A triangle in the magnetic field B = 10

The vertices are (0, 0), (2, 1) and (0, 2). Bound the lowest eigenvalue λ₁ of the continuum (−i∇ − A)², with curl A = B and hard walls.

Bounds, including that on |A|, are rounded outwards (lower ones down, upper ones up). Percentages come from the printed bounds.

The flux is 10×2/2π = 3.18 quanta. Take A = B(−0.6y + 0.6, 0.4x − 0.2).

corner | A/B | squared
(0, 0) | (0.6, −0.2) | 0.4
(2, 1) | (0, 0.6) | 0.36
(0, 2) | (−0.6, −0.2) | 0.4

So |A| ≤ 0.633B, and by the triangle inequality no √λₙ moves faster than 0.633 per unit of B. If the bound so carried for level n exceeds Ritz value n − 1, Lehmann–Goerisch restores tight lower bounds below n. Each step thus spends at least one level. At B = 0, where Lehmann–Goerisch starts the chain from Liu's bound on a higher level, 11.456 ≤ λ₁ ≤ 11.457. Each row carries one bound to the next field, checks it against the Ritz value below it, and encloses λ₁ there.

at the old B | new B | carried bound | Ritz | λ₁
λ₃₀ ≥ 228.8 | 0.1 | (√228.8 − 0.0633)² ≥ 226.8 | λ₂₉ ≤ 220.4 | 11.45 to 11.46
λ₂₇ ≥ 210.3 | 0.2 | (√210.3 − 0.0633)² ≥ 208.4 | λ₂₆ ≤ 202.2 | 11.45 to 11.46
λ₂₄ ≥ 191.1 | 0.5 | (√191.1 − 0.1899)² ≥ 185.8 | λ₂₃ ≤ 183.4 | 11.46 to 11.47
λ₂₃ ≥ 181.9 | 1 | (√181.9 − 0.3165)² ≥ 173.4 | λ₂₂ ≤ 170.7 | 11.48 to 11.49
λ₂₀ ≥ 162.4 | 1.4 | (√162.4 − 0.2532)² ≥ 156.0 | λ₁₉ ≤ 153.1 | 11.51 to 11.52
λ₁₈ ≥ 149.3 | 1.8 | (√149.3 − 0.2532)² ≥ 143.1 | λ₁₇ ≤ 142.1 | 11.54 to 11.55
λ₁₇ ≥ 140.8 | 2.3 | (√140.8 − 0.3165)² ≥ 133.3 | λ₁₆ ≤ 132.0 | 11.60 to 11.61
λ₁₆ ≥ 131.5 | 2.7 | (√131.5 − 0.2532)² ≥ 125.7 | λ₁₅ ≤ 123.9 | 11.65 to 11.66
λ₁₅ ≥ 123.3 | 3.2 | (√123.3 − 0.3165)² ≥ 116.3 | λ₁₄ ≤ 114.2 | 11.73 to 11.74
λ₁₃ ≥ 110.6 | 3.5 | (√110.6 − 0.1899)² ≥ 106.6 | λ₁₂ ≤ 105.4 | 11.79 to 11.80
λ₁₂ ≥ 104.9 | 3.9 | (√104.9 − 0.2532)² ≥ 99.77 | λ₁₁ ≤ 98.43 | 11.87 to 11.88
λ₁₁ ≥ 98.37 | 4.8 | (√98.37 − 0.5697)² ≥ 87.39 | λ₁₀ ≤ 86.89 | 12.08 to 12.09
λ₁₀ ≥ 86.67 | 5.7 | (√86.67 − 0.5697)² ≥ 76.38 | λ₉ ≤ 75.99 | 12.33 to 12.34
λ₉ ≥ 75.80 | 5.9 | (√75.80 − 0.1266)² ≥ 73.61 | λ₈ ≤ 72.44 | 12.40 to 12.41
λ₈ ≥ 72.35 | 6.1 | (√72.35 − 0.1266)² ≥ 70.21 | λ₇ ≤ 69.22 | 12.46 to 12.47
λ₇ ≥ 69.16 | 7.3 | (√69.16 − 0.7596)² ≥ 57.10 | λ₆ ≤ 56.07 | 12.89 to 12.90
λ₆ ≥ 56.05 | 8.3 | (√56.05 − 0.633)² ≥ 46.97 | λ₅ ≤ 46.02 | 13.30 to 13.31
λ₅ ≥ 46.00 | 8.6 | (√46.00 − 0.1899)² ≥ 43.46 | λ₄ ≤ 43.26 | 13.43 to 13.44
λ₄ ≥ 43.19 | 10 | (√43.19 − 0.8862)² ≥ 32.32 | λ₃ ≤ 31.36 | 14.1079 to 14.1080

After 19 steps with 651 quintic functions (4.6 s), 14.1079 ≤ λ₁ ≤ 14.1080, a width of 0.0038% of the magnetic shift, which is about 14.1080 − 11.456 = 2.652. Also 22.30 ≤ λ₂ ≤ 22.31 and 31.34 ≤ λ₃ ≤ 31.36. The Landau bound λ₁ ≥ B reaches 71% of λ₁, and the diamagnetic bound, which is the field-free 11.456, reaches 81%. Uncertified, the field-free state has the position covariance C ≈ [0.0652, 0; 0, 0.0564], so its shift B² det C/tr C ≈ 3.02 in the best linear gauge is 1.14 times the true one.